Lattice gas on the trillium lattice, with V₁, V₂ and V₃

The infinite trillium lattice has sites (2,1,−1), (0,0,0), (−1,2,1), (1,−1,2), repeated with periods (4,0,0), (0,4,0) and (0,0,4), with metric R² = x² + y² + z². Each site has an occupation n = 0 or 1, and H = Σ V nᵢnⱼ, counting each pair once, with couplings labelled by symmetry class.

class | R² | example | pairs per site
1 | 6 | (2,1,−1) to (0,0,0) | 3
2 | 14 | (0,0,0) to (3,2,1) | 6
3 | 16 | (0,0,0) to (4,0,0) | 3

Bound the least energy per site E₀ at each density θ from 0 to 1/2, for (V₁, V₂, V₃) = (10, 7, −6), (6, 2, 1) and (10, 5, 8).

With spatial averages θ = ⟨n⟩ and P = ⟨nᵢnⱼ⟩, the energy per site is E = 3V₁P₁ + 6V₂P₂ + 3V₃P₃. An inequality that holds in every state of a small cluster can be averaged over all the cluster's symmetry images. That makes it a linear constraint on these moments in any configuration, periodic or not. Below, a, b, c, … are the values on a cluster's sites, in order, and brackets give the classes of their pairs. Coexisting domains of two structures attain the chord between their points (θ, E). Kanamori's method proves a chord to be E₀ by writing E minus the chord as a sum of nonnegative terms.

For (10, 7, −6), E = 30P₁ + 42P₂ − 18P₃. A search of periodic cells suggests these structures, with moments (θ, P₁, P₂, P₃):
I: the empty lattice; (0, 0, 0, 0); E = 0
II: particles only where x ≡ 3 mod 4 (4-site cell, space group R32); (1/4, 0, 0, 1/4); E = −9/2
III: particles only where x ≡ 1 mod 2 (4-site cell, space group C222₁); (1/2, 1/6, 1/6, 1/2); E = 3

On the pair a (0,0,0), b (4,0,0) [in class 3], L₁ = ⟨b(1−a)⟩ = θ − P₃ ≥ 0.
Chord I–II is exact, as E + 18θ = 18L₁ + 30P₁ + 42P₂ ≥ 0.
On the triangle a (0,0,0), b (4,0,0), c (3,2,1) [bc in class 1; ac in 2; ab in 3], the integer N = a−b+c has ⟨N⟩ = θ and ⟨N²⟩ = 3θ − 2P₁ + 2P₂ − 2P₃, so N(N−1) ≥ 0 gives L₂ = θ − P₁ + P₂ − P₃ ≥ 0.
On the tetrahedron a (0,0,0), b (3,2,1), c (1,3,2), d (2,1,3) [bc, bd, cd in 1; ab, ac, ad in 2], N = a+b+c+d has ⟨N⟩ = 4θ and ⟨N²⟩ = 4θ + 6P₁ + 6P₂, so (N−1)(N−2) ≥ 0 gives L₃ = 1 − 4θ + 3P₁ + 3P₂ ≥ 0.
Chord II–III is exact, as E − (30θ − 12) = 12L₁ + 6L₂ + 12L₃ ≥ 0.

So at chemical potential μ the ground state has θ = 1/4 for −18 < μ < 30. A linear program at fixed θ also bounds E₀, starting from the range that the one-site moment leaves each term alone (Fréchet's inequalities). The table gives its bound at the θ of II and III as larger clusters are admitted, and the worst gap there, relative to the 21/2 by which III beats a random arrangement with the same θ, which has E = 27/2.

θ | 1/4 | 1/2 | gap
each term alone (Fréchet) | −9/2 | −9 | 114%
plus L on ≤ 3 sites | −9/2 | −9 | 114%
plus L on ≤ 4 sites | −9/2 | 3 | 0

For (6, 2, 1), E = 18P₁ + 12P₂ + 3P₃. The candidates are:
I: θ = 0, E = 0
IV: particles only where x + y + z ≡ 0 mod 8 (8-site cell, space group R32); (1/8, 0, 0, 0); E = 0
V: particles only where y − z ≡ 0 mod 6 (12-site cell, space group C222₁); (1/6, 0, 0, 1/18); E = 1/6
II: θ = 1/4, E = 3/4
VI: particles only where z ≡ 0 mod 3 (12-site cell, space group P4₁2₁2); (1/3, 0, 1/9, 2/9); E = 2
VII: particles only where z ≡ 0, 2 mod 5 (20-site cell, space group P4₃2₁2); (2/5, 1/15, 2/15, 4/15); E = 18/5
III: θ = 1/2, E = 13/2

Chord I–IV is exact, as E = 18P₁ + 12P₂ + 3P₃ ≥ 0.
On a (2,1,−1), b (0,0,0), c (4,0,0), d (−1,−2,1), e (3,−2,1), f (−1,2,1), g (3,2,1), k (1,−1,2), l (1,3,2), m (2,1,3), o (0,0,4), add these lines, whose means follow the arrows:
  2d − o − 3(a + b + c + f + g + k + l + m) → −23θ
  5(ac + lm) + 4(ag + cg + gl + gm) + 3(ab + bf + bk + fl + km) + 2(ce + ek) + ko + mo → 47P₁
  5(al + cm) + 3(af + ak + bg + bl + bm + ck + fk + fm + fo + gk + lo) + 2(ae + be + em) → 49P₂
  5am + 3(bc + fg + kl) + 2eg + bo → 17P₃
  5cl + go − 2(ad + dm + eo) → 0, in a further class 4, with R² = 22
  3cf + ao − 2(cd + dl) → 0, in a further class 5, with R² = 30
  co − dg → 0, in a further class 6, with R² = 32
Over 2¹¹ states the least sum is −3, so L₄ = 3 − 23θ + 47P₁ + 49P₂ + 17P₃ ≥ 0.
Chord IV–V is not proved: E − (4θ − 12/23) = (4/23)L₄ + (226/23)P₁ + (80/23)P₂ + (1/23)P₃ ≥ 0 falls 1/46 short, at moments (3/23, 0, 0, 0) for which no structure was found.
On a (2,1,−1), b (0,0,0), c (4,0,0), d (3,−2,1), e (3,2,1), f (1,−1,2), g (2,1,3) [ab, ac, ae, bf, cd, ce, df, eg, fg in 1; ad, af, bd, be, bg, cf, cg, dg, ef in 2; ag, bc, de in 3], N = a+b+c+d+e+f+g has ⟨N⟩ = 7θ and ⟨N²⟩ = 7θ + 18P₁ + 18P₂ + 6P₃, so (N−1)(N−2) ≥ 0 gives L₅ = 1 − 7θ + 9P₁ + 9P₂ + 3P₃ ≥ 0.
Chord V–II is exact, as E − (7θ − 1) = L₅ + 9P₁ + 3P₂ ≥ 0.
On a (2,1,−1), b (0,0,0), c (4,0,0), d (3,2,1), e (1,−1,2) [ab, ac, ad, be, cd in 1; ae, bd, ce, de in 2; bc in 3], N = a+b+c+d+e has ⟨N⟩ = 5θ and ⟨N²⟩ = 5θ + 10P₁ + 8P₂ + 2P₃, so (N−1)(N−2) ≥ 0 gives L₆ = 1 − 5θ + 5P₁ + 4P₂ + P₃ ≥ 0.
Chord II–VI is exact, as E − (15θ − 3) = 3L₆ + 3P₁ ≥ 0.
On (−2,1,−1), (0,0,0), (−1,2,1) [all pairs in class 1], (a+b+c−1)(a+b+c−2) ≥ 0 gives L₇ = 1 − 3θ + 3P₁ ≥ 0.
On the sites of L₅, N = a+b+c+d+e+f+g has ⟨N⟩ = 7θ and ⟨N²⟩ = 7θ + 18P₁ + 18P₂ + 6P₃, so (N−2)(N−3) ≥ 0 gives L₈ = 3 − 14θ + 9P₁ + 9P₂ + 3P₃ ≥ 0.
Chord VI–VII is exact, as E − (24θ − 6) = L₃ + 2L₇ + L₈ ≥ 0.
On the sites of L₅, N = a+b+c+d+e+2f+g has ⟨N⟩ = 8θ and ⟨N²⟩ = 10θ + 24P₁ + 24P₂ + 6P₃, so (N−3)(N−4) ≥ 0 gives L₉ = 6 − 23θ + 12P₁ + 12P₂ + 3P₃ ≥ 0.
Chord VII–III is exact, as E − (29θ − 8) = 2L₇ + L₉ ≥ 0.
So θ = 1/4 for 7 < μ < 15, θ = 1/3 for 15 < μ < 24 and θ = 2/5 for 24 < μ < 29. This leaves out the structures next to an unproved chord. At θ = 1/2 the linear program's bound, with Fréchet's inequalities always kept, drops from 13/2 to 11/2 without L₇ and 6 without L₉. No other single L matters there.

For (10, 5, 8), E = 30P₁ + 30P₂ + 24P₃. The candidates are:
I: θ = 0, E = 0
IV: θ = 1/8, E = 0
VIII: particles only at (0,4,−4), (2,1,−1), (−2,5,−1), (−4,−4,0), (0,0,0), (7,2,1), (3,6,1), (5,−1,2), (−3,3,2), (1,7,2), (−2,−3,3), (3,−2,5), with periods (8,0,−4), (4,0,8), (0,12,0) (60-site cell, space group P2₁); (1/5, 1/90, 1/30, 0); E = 4/3
IX: particles only where 2x + 2y + z ≡ 0, 1, 11 mod 12 (12-site cell, space group P3₂21); (1/4, 0, 1/12, 0); E = 5/2
X: particles only at (2,1,−5), (1,3,−2), (0,0,0), (0,12,0), (−5,−2,1), (3,2,1), (1,−9,2), (1,−1,2), (−2,1,3), with periods (4,0,4), (0,4,4), (8,8,−8) (24-site cell, space group P3₁21); (3/8, 1/12, 1/6, 0); E = 15/2
XI: particles only where x − y − z ≡ 0, 2 mod 8 (8-site cell, space group R3); (1/2, 1/4, 1/4, 0); E = 15

Chord I–IV is exact, as E = 30P₁ + 30P₂ + 24P₃ ≥ 0.
On the sites of L₄, add:
  d − 2(a + b + c + f + g + k + l + m) → −15θ
  3(ac + lm) + 2(ab + ag + bf + bk + cg + fl + gl + gm + km) + ce + ek + mo → 27P₁
  3(al + cm) + 2(af + ak + bg + bl + bm + ck + fk + fm + gk) + ae + fo + lo → 27P₂
  3am + 2(bc + fg + kl) + bo + eg → 11P₃
  3cl − (ad + dm + eo) → 0, in class 4
  2cf − (cd + dl) → 0, in class 5
Over 2¹¹ states the least sum is −2, so L₁₀ = 2 − 15θ + 27P₁ + 27P₂ + 11P₃ ≥ 0.
Chord IV–VIII is not proved: E − ((160/9)θ − 65/27) = (5/9)L₅ + (25/27)L₁₀ + (328/27)P₃ ≥ 0 falls 5/27 short, at moments (1/6, 0, 1/54, 0) for which no structure was found.
Chord VIII–IX is exact, as E − ((70/3)θ − 10/3) = (10/3)L₅ + 14P₃ ≥ 0.
On a cluster of 17 sites, optimized weights (not listed), checked on all 2¹⁷ states, give L₁₁ = 22 − 112θ + 84P₁ + 84P₂ + 51P₃ ≥ 0.
Chord IX–X is not proved: E − (40θ − 55/7) = (5/14)L₁₁ + (81/14)P₃ ≥ 0 falls 5/14 short, at moments (9/28, 0, 1/6, 0) for which no structure was found.
On a (2,1,−1), b (0,0,0), c (4,0,0), d (3,−2,1), e (3,2,1), f (2,1,3) [ab, ac, ae, cd, ce, ef in 1; ad, bd, be, bf, cf, df in 2; af, bc, de in 3], N = a+b+c+d+e+f has ⟨N⟩ = 6θ and ⟨N²⟩ = 6θ + 12P₁ + 12P₂ + 6P₃, so (N−2)(N−3) ≥ 0 gives L₁₂ = 1 − 4θ + 2P₁ + 2P₂ + P₃ ≥ 0.
Chord X–XI is exact, as E − (60θ − 15) = 15L₁₂ + 9P₃ ≥ 0.
At θ = 1/2 the linear program's bound drops from 15 to 55/4 without L₁₂. No other single L matters there.

The searches whose results were kept took 2 s.